A lower bound worked in full for GaH₃⁻ with Ga–H1 at 2.3 Å, (3e, 3o)

The model geometry is C3v, with these bond lengths in Å: each Ga–H 1.62. Angle: H1–Ga–H2 112°. From there Ga–H1 is set to 2.3 Å, the pieces moving rigidly. H is the Coulomb Hamiltonian of 3 electrons in the 3 natural orbitals of a ²A′ CASSCF/def2-SVP solution, with 16 inner orbitals (11 a′, 5 a″) kept full.

Orbitals (Cs labels; main atomic weights):
1 (a′): σ(Ga–H1); H1 1s 63%, Ga 4p 27%
2 (a′): on Ga; Ga 4p 72%, Ga 4s 18%
3 (a′): σ*(Ga–H1); Ga 4p 49%, H1 1s 34%

With E_pq = Σ_σ a†_pσ a_qσ, and leaving out the constant energy of the nuclei and inner orbitals, H = Σ h_pq E_pq + ½ Σ (pq|rs)(E_pq E_rs − δ_qr E_ps). The integrals below, rounded to whole millihartrees (mEh), define this finite model, whose lower bounds say nothing about the continuum. Those not related to them by permutation symmetry are zero.
h₁₁ = −804, h₂₂ = −483, h₃₃ = −457, h₁₂ = 12, h₁₃ = 77, h₂₃ = −64
(11|11) = 441, (22|22) = 326, (33|33) = 417, (11|22) = 223, (11|33) = 411, (22|33) = 238
(12|12) = 19, (13|13) = 117, (23|23) = 20
(11|12) = −33, (11|13) = −99, (11|23) = 49, (12|13) = 33, (12|22) = 25, (12|23) = −3, (12|33) = −28, (13|22) = 24, (13|23) = −26, (13|33) = −87, (22|23) = −4, (23|33) = 41

Enclose its lowest doublet energy E by a trial state and a certificate short enough to check.

Energy bounds are rounded outwards (lower ones down, upper ones up), and floors on eigenvalues and the certificate's constant are rounded down. Gaps come from the printed energies.

The determinant Φ with occupations |210⟩ has E₀ = 2h₁₁ + h₂₂ + (11|11) + 2(11|22) − (12|12) = −1223. These orthogonal functions have its spin:
E₃₁²Φ/2, with coupling to Φ (13|13) = 117, lies −2h₁₁ + 2h₃₃ − (11|11) + (33|33) − 2(11|22) + 2(22|33) + (12|12) − (23|23) = 699 above it
E₂₁E₃₁Φ, with coupling to Φ (12|13) = 33, lies −2h₁₁ + h₂₂ + h₃₃ − (11|11) + (22|22) − 2(11|22) + 2(22|33) + (12|12) − (23|23) = 582 above it
E₃₁E₃₂Φ, with coupling to Φ (13|23) = −26
On Φ and these, H − E₀ has the lower triangle [0; 117, 699; 33, −27, 582; −26, 18, 3, 627]. The coefficients 1, −0.17, −0.06, 0.04 give E ≤ −1223 − 23.3305/1.0341 ≤ −1245.56. Full CI, which is numerically exact, gives E ≤ −1245.627, so the correlation energy E₀ − E is 22.627 mEh.

On 3 electrons, H is a sum over pairs of K = (h + h′)/2 + v, where h and h′ act on the pair's two electrons and v is their repulsion. A doublet has on average 1.5 singlet and 1.5 triplet pairs. Each costs at least K's lowest eigenvalue for its spin (the D condition). The normalized pair 11 has 2×(−804)/2 + 441 = −363.0, and 12 has (−804 − 483)/2 + 223 ± 19. Here are K's blocks, as rounded lower triangles, each with a floor on its eigenvalues that was proved by exact elimination.
Singlet 11, 12, 13, 22, 23, 33: [−363.0; −38.2, −401.5; −85.6, 50.0, −102.5; 19.0, 43.8, −4.2, −157.0; 46.7, 59.5, −48.0, −50.9, −212.0; 117.0, −36.8, −68.6, 20.0, 12.7, −40.0] ≥ −463.0
Triplet 12, 13, 23: [−439.5; −16.0, −336.5; −65.5, 4.0, −252.0] ≥ −461.7
So E ≥ −1.5×463.0 − 1.5×461.7 ≥ −1387.1, a gap of 625% of the correlation energy.

Holes give the Q condition. The full shell has the Fock elements F₁₁ = −804 + 441 + 2×223 − 19 + 2×411 − 117 = 769, F₂₂ = −483 + 326 + 2×223 − 19 + 2×238 − 20 = 726, F₃₃ = −457 + 417 + 2×411 − 117 + 2×238 − 20 = 1121, F₁₂ = −26, F₁₃ = −58 and F₂₃ = 38, and the energy tr(h + F) = 872. Its 3 holes have −F for h and the same repulsion, and form 1.5 singlet and 1.5 triplet pairs.
Singlet 11, 12, 13, 22, 23, 33: [−328.0; −28.3, −505.5; −99.0, 63.0, −417.0; 19.0, 53.7, −4.2, −400.0; 46.7, 50.0, −41.0, −32.5, −665.5; 117.0, −36.8, −82.0, 20.0, 31.1, −704.0] ≥ −755.2
Triplet 12, 13, 23: [−543.5; −3.0, −651.0; −56.0, 11.0, −705.5] ≥ −724.3
So E ≥ 872 − 1.5×755.2 − 1.5×724.3 ≥ −1347.3, a gap of 449%.

Subtracting squares first does better. Let γ_pq = ⟨E_pq⟩ and Γ_pq,rs = Σ_στ ⟨a†_pσ a†_qτ a_sτ a_rσ⟩ = Γ_qp,sr = Γ_rs,pq in a real state, so that ⟨H⟩ = Σ h_pq γ_pq + ½ Σ (pr|qs) Γ_pq,rs. ‖B‖² is ⟨B†B⟩ summed over any spin components, P†_pq = a†_p↑a†_q↓ + a†_q↑a†_p↓ (one term if p = q), and σ_pq = a†_p σ a_q with Pauli's matrices.
s₁ = ‖P†₁₁ − 0.98P†₁₃ − 0.45P†₁₂ + 0.21P†₃₃‖² = 3.3699 − 2.1629γ₁₁ − 0.2025γ₂₂ − 1.0045γ₃₃ + 0.9γ₁₂ + 2.3716γ₁₃ − 0.882γ₂₃ + 0.5Γ₁₁,₁₁ + 0.2025Γ₁₂,₁₂ + 0.2025Γ₁₂,₂₁ + 0.9604Γ₁₃,₁₃ + 0.9604Γ₁₃,₃₁ + 0.02205Γ₃₃,₃₃ − 0.9Γ₁₁,₁₂ − 1.96Γ₁₁,₁₃ + 0.21Γ₁₁,₃₃ + 0.882Γ₁₂,₁₃ + 0.882Γ₁₂,₃₁ − 0.189Γ₁₂,₃₃ − 0.4116Γ₁₃,₃₃
s₂ = ‖P†₁₁ + 0.17P†₃₃ − 0.1P†₁₂ + 0.07P†₂₃‖² = 1.0587 − 1.01γ₁₁ − 0.0149γ₂₂ − 0.0338γ₃₃ + 0.2γ₁₂ + 0.014γ₁₃ − 0.0238γ₂₃ + 0.5Γ₁₁,₁₁ + 0.01Γ₁₂,₁₂ + 0.01Γ₁₂,₂₁ + 0.0049Γ₂₃,₂₃ + 0.0049Γ₂₃,₃₂ + 0.01445Γ₃₃,₃₃ − 0.2Γ₁₁,₁₂ + 0.14Γ₁₁,₂₃ + 0.17Γ₁₁,₃₃ − 0.014Γ₁₂,₂₃ − 0.014Γ₁₂,₃₂ − 0.034Γ₁₂,₃₃ + 0.0238Γ₂₃,₃₃
s₃ = ‖σ₁₁ + 0.58σ₁₃ − 0.1σ₃₁ − 0.08σ₂₁‖² = 3.0492γ₁₁ + 1.0092γ₃₃ + 3.48γ₁₃ − 3Γ₁₁,₁₁ − 0.0128Γ₁₂,₁₂ − 0.0064Γ₁₂,₂₁ − 0.6928Γ₁₃,₁₃ − 0.3464Γ₁₃,₃₁ + 0.48Γ₁₁,₁₂ − 2.88Γ₁₁,₁₃ + 0.2784Γ₁₁,₂₃ + 0.348Γ₁₁,₃₃ − 0.032Γ₁₂,₁₃ − 0.016Γ₁₂,₃₁
s₄ = ‖P†₂₂ + 0.49P†₁₁ + 0.08P†₃₃‖² = 1.2465 − 0.2401γ₁₁ − γ₂₂ − 0.0064γ₃₃ + 0.12005Γ₁₁,₁₁ + 0.5Γ₂₂,₂₂ + 0.0032Γ₃₃,₃₃ + 0.49Γ₁₁,₂₂ + 0.0392Γ₁₁,₃₃ + 0.08Γ₂₂,₃₃

In ⟨H⟩ − 66.1s₁ − 329.7s₂ − 28.2s₃ − 42.3s₄, these coefficients change:
constant: −3.3699×66.1 − 1.0587×329.7 − 1.2465×42.3 ≥ −624.54
γ₁₁: −804 + 2.1629×66.1 + 1.01×329.7 − 3.0492×28.2 + 0.2401×42.3 ≈ −403.87
γ₂₂: −483 + 0.2025×66.1 + 0.0149×329.7 + 42.3 ≈ −422.4
γ₃₃: −457 + 1.0045×66.1 + 0.0338×329.7 − 1.0092×28.2 + 0.0064×42.3 ≈ −407.65
γ₁₂: 24 − 0.9×66.1 − 0.2×329.7 = −101.43
γ₁₃: 154 − 2.3716×66.1 − 0.014×329.7 − 3.48×28.2 ≈ −105.51
γ₂₃: −128 + 0.882×66.1 + 0.0238×329.7 ≈ −61.85
Γ₁₁,₁₁: 220.5 − 0.5×66.1 − 0.5×329.7 + 3×28.2 − 0.12005×42.3 ≈ 102.12
Γ₁₂,₁₂: 223 − 0.2025×66.1 − 0.01×329.7 + 0.0128×28.2 ≈ 206.68
Γ₁₂,₂₁: 19 − 0.2025×66.1 − 0.01×329.7 + 0.0064×28.2 ≈ 2.5
Γ₁₃,₁₃: 411 − 0.9604×66.1 + 0.6928×28.2 ≈ 367.05
Γ₁₃,₃₁: 117 − 0.9604×66.1 + 0.3464×28.2 ≈ 63.29
Γ₂₂,₂₂: 163 − 0.5×42.3 = 141.85
Γ₂₃,₂₃: 238 − 0.0049×329.7 ≈ 236.38
Γ₂₃,₃₂: 20 − 0.0049×329.7 ≈ 18.38
Γ₃₃,₃₃: 208.5 − 0.02205×66.1 − 0.01445×329.7 − 0.0032×42.3 ≈ 202.14
Γ₁₁,₁₂: −66 + 0.9×66.1 + 0.2×329.7 − 0.48×28.2 ≈ 45.89
Γ₁₁,₁₃: −198 + 1.96×66.1 + 2.88×28.2 ≈ 12.77
Γ₁₁,₂₂: 19 − 0.49×42.3 ≈ −1.73
Γ₁₁,₂₃: 66 − 0.14×329.7 − 0.2784×28.2 ≈ 11.99
Γ₁₁,₃₃: 117 − 0.21×66.1 − 0.17×329.7 − 0.348×28.2 − 0.0392×42.3 ≈ 35.6
Γ₁₂,₁₃: 98 − 0.882×66.1 + 0.032×28.2 ≈ 40.6
Γ₁₂,₂₃: −6 + 0.014×329.7 ≈ −1.38
Γ₁₂,₃₁: 66 − 0.882×66.1 + 0.016×28.2 ≈ 8.15
Γ₁₂,₃₂: 48 + 0.014×329.7 ≈ 52.62
Γ₁₂,₃₃: −52 + 0.189×66.1 + 0.034×329.7 ≈ −28.3
Γ₁₃,₃₃: −174 + 0.4116×66.1 ≈ −146.79
Γ₂₂,₃₃: 20 − 0.08×42.3 ≈ 16.62
Γ₂₃,₃₃: 82 − 0.0238×329.7 ≈ 74.15
Sharing each, unrounded, among its equal moments gives new integrals, and a new K.
Singlet 11, 12, 13, 22, 23, 33: [−199.62; −3.41, −203.96; −28.27, 8.91, 24.58; −1.73, −0.51, −4.24, −138.70; 8.48, −0.76, −79.36, −27.53, −160.26; 35.60, −20.01, −141.10, 16.62, 30.57, −3.36] ≥ −206.35
Triplet 12, 13, 23: [−208.95; 0.76, −101.99; −0.62, −27.36, −197.02] ≥ −209.00
So E ≥ −624.54 − 1.5×206.35 − 1.5×209.00 ≥ −1247.57, a gap of 8.6%, and with the short trial state −1247.57 ≤ E ≤ −1245.56.

What each square buys, with the weights optimized afresh each time:
square | E ≥ with those up to it | E ≥ with all but it
s₁ | −1310.5 | −1317.4
s₂ | −1263.3 | −1268.5
s₃ | −1255.6 | −1262.5
s₄ | −1247.6 | −1255.6

A semidefinite program over all squares of aa, a†a† and a†a (DQG) certifies −1245.781 (a gap of 0.68%, in 0.01 s). Adding T1 and T2′, the sums of two squares of cubic operators whose three-electron terms cancel, gives −1245.628 (exact but for rounding).